Order of two Bloch levels at Γ in a rhombohedral lattice with space group R3̄c

A particle in the infinite continuum has H = −∇² + V, with

V = −0.3 C₁ + 0.2 C₂
C₁ = [sin(2x − y) − sin(x − 2y) − sin(x + y)] sin 3z
C₂ = cos(2x − 4z) + cos(2y + 4z) + cos(2x − 2y + 4z)

The coordinates are the phases bᵢ·r of the conventional cell's reciprocal basis, so ∇² = ∂x² + ∂x∂y + ∂y² + 0.1∂z², with energies in units of ħ²b₁²/2m. Reciprocal vectors G = (h, j, l) have integer entries with j + l − h divisible by 3, and |G|² = h² + hj + j² + 0.1l².

At Bloch vector k = (0, 0, 0), sector A is even under (x, y, z) → (y, −x + y, −z), and odd under (−x + y, y, z + π). Sector B is even under (−x, −x + y, −z + π), and odd under (−x + y, y, z + π). Bound their lowest levels, E_A and E_B, and Δ = E_B − E_A.

Bounds are rounded outwards (lower ones down, upper ones up), and each term in a sum's upper bound is rounded up. Percentages and bounds on Δ come from the printed numbers.

Term by term V ≥ −(0.3×3 + 0.2×3) = −1.5, and subdividing the cell proves V ≥ v = −0.879.

Sector A has symmetrized waves of kinetic energy 0.9, 1.1, 3.5, …, of which four are needed.

function | kinetic energy t | mean square
f₁ = cos 3z | 0.9 | 1/2
f₂ = cos(2x − z) + cos(2y + z) + cos(2x − 2y + z) | 4.1 | 3/2
f₃ = [sin(2x − y) − sin(x − 2y) − sin(x + y)] sin 6z | 6.6 | 3/4
f₄ = cos(2x − 7z) + cos(2y + 7z) + cos(2x − 2y + 7z) | 8.9 | 3/2

C₁f₁ = (1/2) f₃
C₂f₁ = (1/2) f₂ + (1/2) f₄
Vf₁ = 0.1 f₂ − 0.15 f₃ + 0.1 f₄

So f₁ has energy θ = 0.9, and squared couplings (after normalization) w₂ = 0.1²×3 = 0.03, w₃ = 0.15²×(3/2) = 0.03375 and w₄ = 0.1²×3 = 0.03. W = V − v is nonnegative with mean 0.879 in f₁, so Cauchy–Schwarz gives W ≥ |Wf₁⟩⟨Wf₁|/⟨f₁, Wf₁⟩ (Aronszajn). This rank-one term lifts the lowest level of −∇² + v from 0.021 to at least E, for any E between that and the next level, 0.221, at which Σ w/(t + v − E) ≤ 0.879²/(E − 0.021) − 0.879. At E = 0.22 the left side is 0.03/3.001 + 0.03375/5.501 + 0.03/7.801 ≤ 0.010 + 0.007 + 0.004 = 0.021 and the right is at least 3.003, so E_A ≥ 0.22. V averages 0 in f₂, so f₁ + u f₂ has energy (0.9 + 0.6 u + 12.3 u²)/(1 + 3 u²), and u = −0.031 gives E_A ≤ 0.90.

Sector B starts at t = 0.9, 1.1, 3, …, of which five are needed.

function | t | mean square
g₁ = sin 3z | 0.9 | 1/2
g₂ = sin(2x − y) − sin(x − 2y) − sin(x + y) | 3 | 3/2
g₃ = sin(2x − z) − sin(2y + z) − sin(2x − 2y + z) | 4.1 | 3/2
g₄ = [sin(2x − y) − sin(x − 2y) − sin(x + y)] cos 6z | 6.6 | 3/4
g₅ = sin(2x − 7z) − sin(2y + 7z) − sin(2x − 2y + 7z) | 8.9 | 3/2

C₁g₁ = (1/2) g₂ − (1/2) g₄
C₂g₁ = (1/2) g₃ − (1/2) g₅
Vg₁ = −0.15 g₂ + 0.1 g₃ + 0.15 g₄ − 0.1 g₅

Here θ = 0.9, and w₂ = 0.15²×3 = 0.0675, w₃ = 0.1²×3 = 0.03, w₄ = 0.15²×(3/2) = 0.03375 and w₅ = 0.1²×3 = 0.03. Now W has mean 0.879, and E = 0.22 lies between 0.021 and 0.221. The sum is 0.0675/1.901 + 0.03/3.001 + 0.03375/5.501 + 0.03/7.801 ≤ 0.036 + 0.010 + 0.007 + 0.004 = 0.057, against 0.879²/0.199 − 0.879 ≥ 3.003, so E_B ≥ 0.22. V averages 0 in g₂, so g₁ + u g₂ has energy (0.9 − 0.9 u + 9 u²)/(1 + 3 u²), and u = 0.07 gives E_B ≤ 0.87.

So far −0.68 ≤ Δ ≤ 0.65, which leaves the order open. Now let P project on a sector's n functions of least kinetic energy, listed above or not. Ritz's upper bound ignores the rest. Schur's lower bound keeps the couplings to them, but lowers V to −0.879 among them. Aronszajn's lowers W = V + 0.879 ≥ 0 to WP(PWP)⁻¹PW, and also bounds the second level, which Temple's inequality needs.

sector | n | Ritz (upper) | Schur | Aronszajn | Temple | (upper − best lower)/splitting | time
A | 1 | 0.90 | 0.22 | 0.22 | no bound | 2140% | 4 ms
A | 3 | 0.900 | 0.876 | 0.876 | 0.373 | 76% | 4 ms
A | 7 | 0.891 | 0.879 | 0.879 | 0.555 | 38% | 4 ms
A | 16 | 0.880987 | 0.880961 | 0.880961 | 0.879348 | 0.082% | 5 ms
A | 37 | 0.8809645 | 0.8809626 | 0.8809626 | 0.8807668 | 0.0060% | 8 ms
A | 84 | 0.88096272 | 0.88096271 | 0.88096271 | 0.88096261 | 3.1×10⁻⁵% | 20 ms
B | 1 | 0.90 | 0.22 | 0.22 | no bound | 2140% | 4 ms
B | 3 | 0.869 | 0.844 | 0.845 | 0.414 | 76% | 4 ms
B | 7 | 0.859 | 0.847 | 0.847 | 0.566 | 38% | 5 ms
B | 17 | 0.849252 | 0.849182 | 0.849183 | 0.845394 | 0.22% | 6 ms
B | 39 | 0.8491887 | 0.8491865 | 0.8491865 | 0.8489985 | 0.0069% | 9 ms
B | 87 | 0.84918661 | 0.84918660 | 0.84918660 | 0.84918630 | 3.1×10⁻⁵% | 21 ms

Hence −0.03177612 ≤ Δ ≤ −0.03177610, and B is lower. Among all the levels at this k (uncertified), E_A is band 3 and E_B is band 2.

First-order perturbation theory gives Δ = 0, missing the splitting. Second order gives 0.9 − 0.03/3.2 − 0.03375/5.7 − 0.03/8 ≈ 0.8809539 for A, which is provably too low, by about 0.028% of |Δ|. For B it gives 0.9 − 0.0675/2.1 − 0.03/3.2 − 0.03375/5.7 − 0.03/8 ≈ 0.8488111, which is provably too low, by about 1.2% of |Δ|.

Against E_A ≈ 0.88096, at n = 7 the Ritz value, 0.89064, is 0.00968 too high and the Schur bound, 0.87945, is 0.00151 too low. The omitted part of the state has mean kinetic energy 7.3 and mean potential −0.03 (uncertified), where the bound assumes −0.879. Giving every omitted function the least of their kinetic energies, 6.6, makes the Schur bound 0.87744, which multiplies its error by 2.3. Using the floor −1.5 instead makes the Schur bound 0.87803, which multiplies its error by 1.9.